Three-photon Rabi model with a Kerr term: can a converged truncation be trusted?

A doublet (σz = ±1, σ₊ = σ₋† = |↑⟩⟨↓|) couples to an untruncated oscillator a. In units of a's quantum,
H = a†a + σz + 0.002a†²a² + 0.05(a³ + a†³)(σ₊ + σ₋).
Among the states that H connects to |0,↓⟩ (no quanta), the lowest level seems to settle when a few are kept. Is that plateau the sector's ground energy?

Bounds are rounded outwards (lower ones down, upper ones up). Gaps and percentages come from the printed numbers.

a³σ₊ annihilates |0,↓⟩, and a†³σ₊ and a†³σ₋ alternately generate |0,↓⟩, |3,↑⟩, |6,↓⟩, |9,↑⟩, |12,↓⟩, …. In this chain d(n) = ⟨n|H|n⟩ and β(n) = ⟨n−1|H|n⟩², counting sites from 0.
|6j,↓⟩: d(2j) = 6j − 1 + 0.002(6j)(6j−1) = 0.072j² + 5.988j − 1, β(2j) = 0.0025(6j)(6j−1)(6j−2).
|6j+3,↑⟩: d(2j+1) = (6j+3) + 1 + 0.002(6j+3)(6j+2) = 0.072j² + 6.06j + 4.012, β(2j+1) = 0.0025(6j+3)(6j+2)(6j+1).
Thus d = −1, 4.012, 5.06, 10.144, 11.264, 16.42, 17.612, 22.84, … and β = 0, 0.015, 0.3, 1.26, 3.3, 6.825, 12.24, 19.95, ….

Cut after sites 1, 2, 3, 4, 6 and 8, the chain gives the upper bounds −1.00299103, −1.00302081, −1.00302139, −1.00302140, −1.00302140 and −1.00302140.

Further along, a flat wave of alternating sign has about this energy:
n | (d(n) + d(n+1))/2 | β(n+1) | β(n+2) | mean d minus both √β
2 | 7.602 | 1.26 | 3.3 | 4.66
4 | 13.842 | 6.825 | 12.24 | 7.73
10 | 33.426 | 81.84 | 107.1 | 14.0
20 | 68.946 | 595.665 | 686.4 | 18.3
40 | 150.786 | 4539.315 | 4882.5 | 13.5
100 | 482.706 | 68858.265 | 70930.8 | −46.0
200 | 1323.906 | 545416.515 | 553611.3 | −159
400 | 4086.306 | 4341633.015 | 4374222.3 | −88.8

For any weight q > 0, a link can lower the energy by at most qψ(n)² + (β/q)ψ(n−1)², by a completed square. So H ≥ diag R, with R(n) = d(n) − q(n) − β(n+1)/q(n+1) and q(0) = 0. The weights q(2j) = 0.00125(6j)(6j−1) and q(2j+1) = 0.00125(6j+3)(6j+2) give
R(2j) = 0.072j² + 5.988j − 1 − 0.00125(6j)(6j−1) − 2(6j+1) = 0.027j² − 6.0045j − 3,
R(2j+1) = 0.072j² + 6.06j + 4.012 − 0.00125(6j+3)(6j+2) − 2(6j+4) = 0.027j² − 5.9775j − 3.9955.
So the lowest energy is E ≥ R(222) = −336.8325.

Now keep up to 376 sites exact. Positive Schur pivots on those sites prove each lower bound. With S = d(0) − E ≈ 183:
last site kept | lower (pivots) | upper (chain cut there) | gap/S | time
46 | −337 (tail) | −1 | 1.8 | 8 ms
90 | −337 (tail) | −15 | 1.8 | 10 ms
151 | −337 (tail) | −84 | 1.4 | 20 ms
220 | −337 (tail) | −150 | 1.0 | 20 ms
295 | −302 | −182 | 0.66 | 30 ms
375 | −184.4863124 | −184.4863031 | 5.1e-8 | 40 ms
(tail): set by the least R further out.

So the plateau is misleading: E lies at least 183.48 below −1.00302140. The last trial state peaks on site 276, |828,↓⟩, with ⟨a†a⟩ ≈ 831 and ⟨σz⟩ ≈ −4e-4, where the chain cut after site 8 has ⟨a†a⟩ ≈ 0.00186 and ⟨σz⟩ ≈ −0.999 (uncertified). The first bound is short by 83% of S.